A few dressed operators in place of all of T1 and T2: 8 electrons in 7 orbitals of the anion [CH2-]NB=CO

The anion C₂H₅BNO⁻ (SMILES [CH2-]NB=CO, with its heavy atoms numbered from the left). Bond lengths in Å: B–C4 1.40; C4–H9 1.09; O–H10 0.96. We keep 8 electrons in 7 atom-centred combinations of RHF/6-31G* orbitals, and freeze the other 30. They are 1 = sp(O→H10), 2 = s(H10), 3 = sp(C4→H9), 4 = s(H9), 5 = p(O), 6 = p(B), 7 = p(C4).

H = Σ h_pq E_pq + ½ Σ (pq|rs)(E_pq E_rs − δ_qr E_ps), where E_pq = a_p†a_q + b_p†b_q, and a and b annihilate up and down electrons. Our bounds are for this finite model, defined by these rounded integrals, with h_pq = h_qp, (pq|rs) = (qp|rs) = (rs|pq) and all others zero. Repulsion integrals under 2 were replaced by their mean field. All energies are in millihartree.
h11 = −3847, h22 = −2497, h33 = −2901, h44 = −2209, h55 = −3409, h66 = −1598, h77 = −2666, h12 = −458, h13 = 56, h14 = −31, h16 = −4, h17 = 9, h23 = 12, h24 = −29, h25 = 1, h26 = 3, h27 = 1, h34 = −406, h35 = 11, h37 = −2, h45 = −2, h47 = −2, h56 = 1, h57 = −82, h67 = −124
(11|11) = 1061, (11|22) = 552, (11|33) = 307, (11|44) = 227, (11|55) = 782, (11|66) = 201, (11|77) = 307, (22|22) = 795, (22|33) = 235, (22|44) = 175, (22|55) = 430, (22|66) = 198, (22|77) = 244, (33|33) = 826, (33|44) = 502, (33|55) = 315, (33|66) = 297, (33|77) = 613, (44|44) = 809, (44|55) = 236, (44|66) = 215, (44|77) = 375, (55|55) = 776, (55|66) = 198, (55|77) = 316, (66|66) = 495, (66|77) = 317, (77|77) = 608
(12|12) = 20, (13|13) = 2, (15|15) = 75, (25|25) = 7, (34|34) = 14, (36|36) = 2, (37|37) = 68, (47|47) = 4, (57|57) = 3, (67|67) = 7
(11|12) = −2, (11|13) = 9, (11|14) = 10, (11|17) = 2, (11|23) = −6, (11|34) = −6, (11|56) = 4, (11|57) = −7, (11|67) = −3, (22|12) = 43, (22|13) = 2, (22|14) = 5, (22|23) = −6, (22|24) = −6, (22|34) = −6, (22|56) = 2, (33|12) = −2, (33|13) = 3, (33|23) = 9, (33|24) = −2, (33|35) = 2, (33|57) = −6, (33|67) = −21, (44|12) = −4, (44|23) = 6, (44|24) = −7, (44|34) = 19, (44|57) = −2, (44|67) = −6, (55|12) = −15, (55|13) = 3, (55|14) = 5, (55|23) = −5, (55|34) = −5, (55|56) = 3, (55|57) = −3, (55|67) = −4, (66|12) = 2, (66|23) = 2, (66|34) = −5, (66|56) = 2, (66|57) = −3, (66|67) = −5, (77|23) = 5, (77|34) = −13, (77|57) = −3, (77|67) = −12
(15|17) = −3, (15|25) = 5, (15|35) = −2, (15|45) = 3, (35|37) = −3, (36|37) = −8, (37|47) = 2

Can we bound the energy E of the lowest singlet to within 0.1 with a few well-chosen sums of cubic operators? The variational 2-RDM (two-electron reduced density matrix) lower bound, or bootstrap, is a semidefinite program. Its unknowns are the one- and two-body moments (expectation values), and it minimizes ⟨H⟩ under conditions that the true state meets. The moments that it finds, the minimizer, need not be those of any state. They can be taken real, and averaged over spin rotations. We start with the sum rules ⟨N⟩ = 8, ⟨E_pq N⟩ = 8⟨E_pq⟩ and ⟨S²⟩ = 0, and with ⟨O†O⟩ ≥ 0 for every O that removes two electrons (the P condition), adds two (Q) or moves one (G). The three-index conditions T1 and T2 are large, so we impose them only on a few chosen operators, such as eigenvectors of their matrices at the current minimizer. Each can give a separate inequality, or a row of a small matrix, which covers their combinations too. At each step we try further conditions, shortlist them by their results, and from that list keep the cheapest that meets the target, or else the cheapest that gains at least three quarters as much as the best.

For orbital 1, say, α1 = a1†a1, β1 = b1†b1, α1′ = 1 − α1, n1 = E11, m1 = 2 − n1, q1 = n1 − 1, and S1 is its spin. A configuration lists the number of electrons in each orbital. The upper bound comes from a trial state, here the lowest singlet eigenvector, at −14410.924. Its main configurations, with their weights rounded down, are 1111211 17.7%, 2011211 13.0%, 1111202 9.8%, 1120211 7.8%, 2011202 6.7%, 2020211 5.6%. Numbers are computed in floating point unless they are called proved. Proved bounds are rounded outwards. Unproved energies and gains can be off by 1 in their last digit, as we round them so that they add up. Working uses the printed numbers, an expectation value given without working uses the unrounded moments, and a 0 may be a small number rounded.

Step 1. P, Q and G give −14412.906, which leaves a gap of 1.982. We show a few of the moments, rounded, in units of 10⁻⁴. We mostly pick ones that differ a lot from the trial state's, or that a test below depends on.
moment | meaning | trial state | minimizer
S2·S6 | spin correlation of s(H10) and p(B) | 7 | 30
S2·S7 | spin correlation of s(H10) and p(C4) | −1 | −21
S3·S4 | spin correlation of sp(C4→H9) and s(H9) | −4324 | −4361
S3·S7 | spin correlation of sp(C4→H9) and p(C4) | 156 | 191
S4·S6 | spin correlation of s(H9) and p(B) | 156 | 187
E31 | an electron from sp(O→H10) to sp(C4→H9) | −919 | −948
E75 | an electron from p(O) to p(C4) | 1500 | 1526
Against the trial state, the minimizer changes the terms of H that move no electrons by −2.63. Among the others, it saves most on moving an electron from p(O) to p(C4) (−0.58), then an electron from sp(O→H10) to sp(C4→H9) (−0.44), then an electron from s(H10) to s(H9) (−0.21).

Erdahl's T1 condition is ⟨O†O + OO†⟩ ≥ 0 for any sum O of products of three annihilators. The three-body terms cancel. T2 is like T1, but for products of a creator followed by two annihilators.
We count one eigenvector for each spin multiplet, and mark the quartets with a star. T1's lowest eigenvalues are −20, −19, −19, −15, −9.9, −9.0, −8.3, −7.2, −6.9, −6.0, −5.4. T2's lowest eigenvalues are −34, −34, −32, −31, −26, −24, −23, −23, −22, −21, −20*. The lowest eigenvector of T2 begins 0.34 a7†b7a3 + 0.29 a6†b7a4 − 0.28 b4†b7b6 + 0.27 b7†b7b3 − 0.23 a4†b7a6. These terms carry 40% of its weight, and on their own give ⟨O†O + OO†⟩ = 628, so the small terms are what makes it negative.

To find the numbered tests, we scan thousands of simple three-index inequalities at the minimizer, and pick a few that it breaks, favouring short ones with a large estimated gain.

(1) This tests the amplitude for moving an electron from sp(O→H10) to s(H9) with the T1 operators u = a3a4b7, v = a1a3b7 and w = b3a4a7, writing (u,v) for ⟨u†v + vu†⟩.
(u,u) = ⟨α3α4β7 + α3′α4′β7′⟩ = ⟨¼ + ¼ q3q4 + ¼ q3q7 + ¼ q4q7 + ⅓ S3·S4 − ⅓ S3·S7 − ⅓ S4·S7⟩ = 2500 + ¼(−4087) + ¼(−58) + ¼(35) + ⅓(−4361) − ⅓(191) − ⅓(−185) ≈ 16.8
(v,v) = ⟨α1α3β7 + α1′α3′β7′⟩ = ⟨¼ + ¼ q1q3 + ¼ q1q7 + ¼ q3q7 + ⅓ S1·S3 − ⅓ S1·S7 − ⅓ S3·S7⟩ = 2500 + ¼(175) + ¼(720) + ¼(−58) + ⅓(−38) − ⅓(12) − ⅓(191) ≈ 2629
(w,w) = ⟨β3α4α7 + β3′α4′α7′⟩ = ⟨¼ + ¼ q3q4 + ¼ q3q7 + ¼ q4q7 − ⅓ S3·S4 − ⅓ S3·S7 + ⅓ S4·S7⟩ = 2500 + ¼(−4087) + ¼(−58) + ¼(35) − ⅓(−4361) − ⅓(191) + ⅓(−185) ≈ 2801
(u,v) = ⟨a4†a1 − a4†a1α3 − a4†a1β7⟩ = ⟨−⅙ E41q3 − ⅓ E41q7 + ⅙ E31E43 − ⅙ E71E47⟩ = −⅙(498) − ⅓(−68) + ⅙(−1079) − ⅙(−203) ≈ −206
(u,w) = ⟨−a3†b7†b3a7⟩ = ⟨⅔ S3·S7⟩ = ⅔(191) ≈ 127
(v,w) = 0
For O = 16u + v − w, (O,O) = 256(16.8) + 2629 + 2801 + 32(−206) − 32(127) − 2(0) ≈ −925, which is impossible. The trial state gives 2087.

T2′ extends T2 by letting each of its two squares add its own single annihilators, on any of the same orbitals, to O. Three sets in braces give the orbitals for each of O's three factors. Eigenvectors halfway to the trial state are taken at the mean of its moments and the minimizer's.
A condition's cost is its number of Lagrange multipliers: one for an equation or inequality, and r(r + 1)/2 for each spin block with r rows, which makes 3724 for P, Q and G. Its gain is the rise in the bound when we add it and solve again.
To search for good orbitals for a type of condition, we estimate the gains of many choices, solve with up to three of the most promising, and list the best. Other candidates may just take the orbitals of a numbered test. In all we solve with 12 conditions, and list 11.
condition | cost | gain
(1) with any coefficients | 6 | 0.114
9 lowest T1 eigenvectors as separate inequalities | 9 | 0.450
9 lowest T2 eigenvectors as separate inequalities | 9 | 0.585
18 lowest T1 eigenvectors as separate inequalities | 18 | 0.454
18 lowest T2 eigenvectors as separate inequalities | 18 | 0.633
9 lowest T2 eigenvectors halfway to the trial state as one matrix | 37 | 0.946
9 lowest T1 eigenvectors as one matrix | 45 | 0.590
9 lowest T1 eigenvectors halfway to the trial state as one matrix | 45 | 0.784
9 lowest T2 eigenvectors as one matrix | 45 | 0.738
T2 on {2,3,4}†{6,7}{6,7} | 84 | 0.187
T2′ on the commutators [H, a_p] | 231 | 0.000
We keep the 9 lowest T2 eigenvectors halfway to the trial state as one matrix, and the gap falls to 1.036.

Step 2. The unit is now 10⁻⁵.
moment | meaning | trial state | minimizer
q1m5 | excess electrons in sp(O→H10) times holes in p(O) | 1415 | 1563
S1·S6 | spin correlation of sp(O→H10) and p(B) | −68 | −281
S2·S5 | spin correlation of s(H10) and p(O) | −56 | −119
S4·S7 | spin correlation of s(H9) and p(C4) | −1652 | −2156
E75 | an electron from p(O) to p(C4) | 15004 | 15281

T1's lowest eigenvalues are −119, −111, −96, −92, −68, −64, −61, −52, −45, −44, −35*. T2's lowest eigenvalues are −168, −156, −146, −138, −133, −128, −120, −118, −116, −114, −112*. The lowest eigenvector of T2 begins 0.29 a7†b3a3 − 0.27 a7†b4a4 + 0.18 b6†b4b3 − 0.17 a7†b6a1 − 0.17 a3†b4a1. These terms carry 25% of its weight, and on their own give ⟨O†O + OO†⟩ = 1130.

(2) This tests the amplitude for moving an electron from s(H10) to sp(C4→H9) with the T1 operators u = a1a2a5 and v = a1a3a5.
(u,u) = ⟨α1α2α5 + α1′α2′α5′⟩ = ⟨¼ + ¼ q1 + ¼ q2 + ¼ q1q2 − ¼ q1m5 − ¼ q2m5 + ⅓ S1·S2 + ⅓ S1·S5 + ⅓ S2·S5⟩ = 155
(v,v) = ⟨α1α3α5 + α1′α3′α5′⟩ = ⟨¼ + ¼ q1 + ¼ q3 + ¼ q1q3 − ¼ q1m5 − ¼ q3m5 + ⅓ S1·S3 + ⅓ S1·S5 + ⅓ S3·S5⟩ = 34459
(u,v) = ⟨a3†a2α1 − a3†a2α5′⟩ = ⟨⅙ E32 + ⅙ E32q1 − ⅙ E32m5 − ⅙ E12E31 − ⅙ E35E52⟩ = 2403
For O = 14u − v, (O,O) = 196(155) + 34459 − 28(2403) = −2445, which is impossible. The trial state gives 882.

condition | cost | gain
lowest T1 eigenvector | 1 | 0.012
lowest T2 eigenvector | 1 | 0.031
(2) with any coefficients | 3 | 0.033
9 lowest T1 eigenvectors as separate inequalities | 9 | 0.038
9 lowest T2 eigenvectors as separate inequalities | 9 | 0.053
9 lowest T1 eigenvectors as one matrix | 45 | 0.069
9 lowest T1 eigenvectors halfway to the trial state as one matrix | 45 | 0.151
9 lowest T2 eigenvectors as one matrix | 45 | 0.076
9 lowest T2 eigenvectors in one matrix with those kept | 154 | 0.112
We keep the 9 lowest T1 eigenvectors halfway to the trial state as one matrix, and the gap falls to 0.885.

Step 3.
moment | meaning | trial state | minimizer
q3q7 | excess electrons in sp(C4→H9) times excess electrons in p(C4) | −396 | −690
S3·S7 | spin correlation of sp(C4→H9) and p(C4) | 1555 | 1930
S4·S7 | spin correlation of s(H9) and p(C4) | −1652 | −2099
E31 | an electron from sp(O→H10) to sp(C4→H9) | −9190 | −9378
E75 | an electron from p(O) to p(C4) | 15004 | 15245

T1's lowest eigenvalues are −133, −117, −101, −78, −73, −61, −49, −42, −37, −33, −31*. T2's lowest eigenvalues are −180, −156, −145, −139, −133, −126*, −122, −115, −109, −102*, −101. The lowest eigenvector of T2 begins 0.22 a2†a6b1 − 0.21 a2†a6b2 + 0.20 a1†a6b2 − 0.18 b6†b2b1 + 0.18 b4†b2b1. These terms carry 20% of its weight, and on their own give ⟨O†O + OO†⟩ = 218.

(3) This tests the amplitude for moving an electron from sp(O→H10) to s(H9) with the T1 operators u = a3a4a7, v = a1a3a7 and w = a4a6a7.
(u,u) = ⟨α3α4α7 + α3′α4′α7′⟩ = ⟨¼ + ¼ q3q4 + ¼ q3q7 + ¼ q4q7 + ⅓ S3·S4 + ⅓ S3·S7 + ⅓ S4·S7⟩ = 182
(v,v) = ⟨α1α3α7 + α1′α3′α7′⟩ = ⟨¼ + ¼ q1q3 + ¼ q1q7 + ¼ q3q7 + ⅓ S1·S3 + ⅓ S1·S7 + ⅓ S3·S7⟩ = 27630
(w,w) = ⟨α4α6α7 + α4′α6′α7′⟩ = ⟨¼ + ¼ q4q6 + ¼ q4q7 + ¼ q6q7 + ⅓ S4·S6 + ⅓ S4·S7 + ⅓ S6·S7⟩ = 770
(u,v) = ⟨a4†a1 − a4†a1α3 − a4†a1α7⟩ = ⟨⅙ E41 − ⅙ E41q3 − ⅙ E41q7 + ⅙ E31E43 + ⅙ E71E47⟩ = −2276
(u,w) = ⟨a6†a3 − a6†a3α4 − a6†a3α7⟩ = ⟨⅙ E63 − ⅙ E63q4 − ⅙ E63q7 + ⅙ E43E64 + ⅙ E73E67⟩ = −65
(v,w) = ⟨a4†a6†a3a1⟩ = ⟨⅙ E41E63 − ⅙ E61E43⟩ = −145
For O = 12u + v + w, (O,O) = 144(182) + 27630 + 770 + 24(−2276) + 24(−65) + 2(−145) = −1866, which is impossible. The trial state gives 1224.

We solve with 12 conditions, and list 10.
condition | cost | gain
(3) with any coefficients | 6 | 0.010
9 lowest T1 eigenvectors as separate inequalities | 9 | 0.059
9 lowest T2 eigenvectors as separate inequalities | 9 | 0.063
18 lowest T2 eigenvectors as separate inequalities | 18 | 0.074
9 lowest T1 eigenvectors halfway to the trial state as one matrix | 37 | 0.142
9 lowest T2 eigenvectors as one matrix | 37 | 0.086
9 lowest T1 eigenvectors as one matrix | 45 | 0.082
T2 on {7}†{1,3}{2,4,5} | 99 | 0.010
9 lowest T2 eigenvectors in one matrix with those kept | 139 | 0.104
9 lowest T1 eigenvectors in one matrix with those kept | 171 | 0.123
We keep the 9 lowest T1 eigenvectors halfway to the trial state as one matrix, and the gap falls to 0.743.

Step 4.
moment | meaning | trial state | minimizer
q1m5 | excess electrons in sp(O→H10) times holes in p(O) | 1415 | 1519
S2·S5 | spin correlation of s(H10) and p(O) | −56 | −118
S2·S6 | spin correlation of s(H10) and p(B) | 65 | 297
S2·S7 | spin correlation of s(H10) and p(C4) | −14 | −204
E75 | an electron from p(O) to p(C4) | 15004 | 15241
Against the trial state, the minimizer changes the terms of H that move no electrons by −1.09. Among the others, it saves most on moving an electron from p(O) to p(C4) (−0.50), then an electron from sp(O→H10) to sp(C4→H9) (−0.19).

T1's lowest eigenvalues are −64, −55, −47, −41, −36, −31, −27, −26, −24*, −20, −20. T2's lowest eigenvalues are −94, −87, −83, −79, −76, −73, −72, −68, −67, −64, −63. The lowest eigenvector of T2 begins 0.27 b3†b2b1 − 0.23 a6†b2a2 + 0.23 b6†b2b1 + 0.20 a6†b1a1 + 0.19 a6†a2b1. These terms carry 25% of its weight, and on their own give ⟨O†O + OO†⟩ = 182.

(4) This tests the amplitude for moving an electron from sp(O→H10) to sp(C4→H9) with the T1 operators u = a1a2a5, v = a1a2a6 and w = a2a3a5.
(u,u) = ⟨α1α2α5 + α1′α2′α5′⟩ = ⟨¼ + ¼ q1 + ¼ q2 + ¼ q1q2 − ¼ q1m5 − ¼ q2m5 + ⅓ S1·S2 + ⅓ S1·S5 + ⅓ S2·S5⟩ = 154
(v,v) = ⟨α1α2α6 + α1′α2′α6′⟩ = ⟨¼ + ¼ q1q2 + ¼ q1q6 + ¼ q2q6 + ⅓ S1·S2 + ⅓ S1·S6 + ⅓ S2·S6⟩ = 244
(w,w) = ⟨α2α3α5 + α2′α3′α5′⟩ = ⟨¼ + ¼ q2 + ¼ q3 + ¼ q2q3 − ¼ q2m5 − ¼ q3m5 + ⅓ S2·S3 + ⅓ S2·S5 + ⅓ S3·S5⟩ = 19118
(u,v) = ⟨−a6†a5 + a6†a5α1 + a6†a5α2⟩ = ⟨−⅙ E65 + ⅙ E65q1 + ⅙ E65q2 − ⅙ E15E61 − ⅙ E25E62⟩ = −23
(u,w) = ⟨−a3†a1α2 + a3†a1α5′⟩ = ⟨−⅙ E31 − ⅙ E31q2 + ⅙ E31m5 + ⅙ E21E32 + ⅙ E35E51⟩ = 1751
(v,w) = ⟨−a1†a6†a5a3⟩ = ⟨−⅙ E13E65 + ⅙ E63E15⟩ = −591
For O = 11u − v − w, (O,O) = 121(154) + 244 + 19118 − 22(−23) − 22(1751) + 2(−591) = −1202, which is impossible. The trial state gives 1333. Mixing in 1202/2535 ≈ 47% of the trial state would repair it, so alone it can close at most that much of the gap.

We solve with 11 conditions, and list 10.
condition | cost | gain
lowest T2 eigenvector | 1 | 0.018
(4) alone | 1 | 0.014
9 lowest T1 eigenvectors as separate inequalities | 9 | 0.032
9 lowest T2 eigenvectors as separate inequalities | 9 | 0.052
9 lowest T1 eigenvectors halfway to the trial state as one matrix | 31 | 0.104
9 lowest T1 eigenvectors as one matrix | 37 | 0.049
9 lowest T2 eigenvectors as one matrix | 45 | 0.068
T1 on {1,2}{2,3}{5,6} | 126 | 0.041
9 lowest T2 eigenvectors in one matrix with those kept | 154 | 0.088
9 lowest T1 eigenvectors in one matrix with those kept | 328 | 0.149
We keep the 9 lowest T1 eigenvectors in one matrix with those kept, and the gap falls to 0.594.

Step 5.
moment | meaning | trial state | minimizer
q1m5 | excess electrons in sp(O→H10) times holes in p(O) | 1415 | 1493
S2·S5 | spin correlation of s(H10) and p(O) | −56 | −111
S3·S5 | spin correlation of sp(C4→H9) and p(O) | 6 | −39
S4·S5 | spin correlation of s(H9) and p(O) | −26 | 40
E75 | an electron from p(O) to p(C4) | 15004 | 15179

T1's lowest eigenvalues are −28, −23, −20, −20, −18, −18*, −16, −15, −14*, −14, −13. T2's lowest eigenvalues are −78, −68, −66, −63, −61, −59, −55, −51, −50, −48, −46. The lowest eigenvector of T2 begins 0.39 a6†b7a7 − 0.37 a7†b6a6 + 0.29 b7†b7b6 + 0.21 a5†b6a5 + 0.19 a6†a7b6. These terms carry 45% of its weight, and on their own give ⟨O†O + OO†⟩ = 16114.

(5) This tests the amplitude for moving an electron from sp(O→H10) to sp(C4→H9) with the T1 operators u = a1a2a5, v = a1a2a6 and w = a2a3a5.
(u,u) = ⟨α1α2α5 + α1′α2′α5′⟩ = ⟨¼ + ¼ q1 + ¼ q2 + ¼ q1q2 − ¼ q1m5 − ¼ q2m5 + ⅓ S1·S2 + ⅓ S1·S5 + ⅓ S2·S5⟩ = 154
(v,v) = ⟨α1α2α6 + α1′α2′α6′⟩ = ⟨¼ + ¼ q1q2 + ¼ q1q6 + ¼ q2q6 + ⅓ S1·S2 + ⅓ S1·S6 + ⅓ S2·S6⟩ = 240
(w,w) = ⟨α2α3α5 + α2′α3′α5′⟩ = ⟨¼ + ¼ q2 + ¼ q3 + ¼ q2q3 − ¼ q2m5 − ¼ q3m5 + ⅓ S2·S3 + ⅓ S2·S5 + ⅓ S3·S5⟩ = 19112
(u,v) = ⟨−a6†a5 + a6†a5α1 + a6†a5α2⟩ = ⟨−⅙ E65 + ⅙ E65q1 + ⅙ E65q2 − ⅙ E15E61 − ⅙ E25E62⟩ = −11
(u,w) = ⟨−a3†a1α2 + a3†a1α5′⟩ = ⟨−⅙ E31 − ⅙ E31q2 + ⅙ E31m5 + ⅙ E21E32 + ⅙ E35E51⟩ = 1726
(v,w) = ⟨−a1†a6†a5a3⟩ = ⟨−⅙ E13E65 + ⅙ E63E15⟩ = −565
For O = 10u − 2v − w, (O,O) = 100(154) + 4(240) + 19112 − 40(−11) − 20(1726) + 4(−565) = −868, which is impossible. The trial state gives 859. So alone it can close at most 868/1727 ≈ 50% of the gap.

We solve with 11 conditions, and list 10.
condition | cost | gain
lowest T1 eigenvector | 1 | 0.012
lowest T2 eigenvector | 1 | 0.015
(5) alone | 1 | 0.012
9 lowest T1 eigenvectors as separate inequalities | 9 | 0.038
9 lowest T2 eigenvectors as separate inequalities | 9 | 0.044
9 lowest T1 eigenvectors as one matrix | 31 | 0.046
9 lowest T2 eigenvectors as one matrix | 45 | 0.052
9 lowest T2 eigenvectors in one matrix with those kept | 154 | 0.069
T2 on {6,7}†{1,4}{2,3} | 172 | 0.001
9 lowest T1 eigenvectors in one matrix with those kept | 538 | 0.098
We keep the 9 lowest T1 eigenvectors in one matrix with those kept, and the gap falls to 0.496.

Step 6. The unit is now 10⁻⁴.
moment | meaning | trial state | minimizer
S3·S6 | spin correlation of sp(C4→H9) and p(B) | −167 | −154
S4·S6 | spin correlation of s(H9) and p(B) | 156 | 143
S4·S7 | spin correlation of s(H9) and p(C4) | −165 | −154
E31 | an electron from sp(O→H10) to sp(C4→H9) | −919 | −924
E75 | an electron from p(O) to p(C4) | 1500 | 1516

T1's lowest eigenvalues are −1.8, −1.4, −1.4*, −1.2, −1.1*, −1.0, −1.0, −0.9, −0.8, −0.7*, −0.6. T2's lowest eigenvalues are −5.9, −5.3, −4.7, −4.6, −4.3, −4.3, −4.2, −4.0, −3.8, −3.6, −3.5. The lowest eigenvector of T2 begins 0.44 a6†b7a7 − 0.31 a5†b7a5 + 0.22 a7†b7a6 + 0.22 b7†b7b6 + 0.22 b6†b7b6. These terms carry 43% of its weight, and on their own give ⟨O†O + OO†⟩ = 965.

We solve with 11 conditions, and list 9.
condition | cost | gain
lowest T1 eigenvector | 1 | 0.008
9 lowest T1 eigenvectors as separate inequalities | 9 | 0.026
9 lowest T2 eigenvectors as separate inequalities | 9 | 0.039
9 lowest T1 eigenvectors as one matrix | 31 | 0.032
9 lowest T2 eigenvectors as one matrix | 45 | 0.055
T1 on {5}{2,3}{1,2,4,7} | 148 | 0.015
9 lowest T2 eigenvectors in one matrix with those kept | 154 | 0.066
18 lowest T2 eigenvectors as one matrix | 171 | 0.082
9 lowest T1 eigenvectors in one matrix with those kept | 801 | 0.066
We keep the 9 lowest T2 eigenvectors in one matrix with those kept, and the gap falls to 0.430.

We stop here, at our limit of six steps.

These six additions cost 1139, and fall short of the target. Leaving out each addition in turn would lose 0.000, 0.000, 0.000, 0.000, 0.111 and 0.066. For comparison, P, Q and G would leave 0.361 with all of T1 at a cost of 6958, or 0.024 with all of T2′ at a cost of 74781.

For the conditions that we kept, the Lagrange multipliers write H as a constant plus terms with nonnegative expectation values (a sum-of-squares certificate, too long to print). Rounding them and the trial state, checking in exact arithmetic and rounding the result outwards proves −14411.354 ≤ E ≤ −14410.923.
Evaluating the certificate in the trial state shows where the remaining gap is, rounded so as to add up: 0.007 in P, 0.068 in Q, 0.132 in G, 0.018 in step 4's addition, 0.139 in step 5's addition and 0.066 in step 6's addition. The other conditions have under 0.001 each.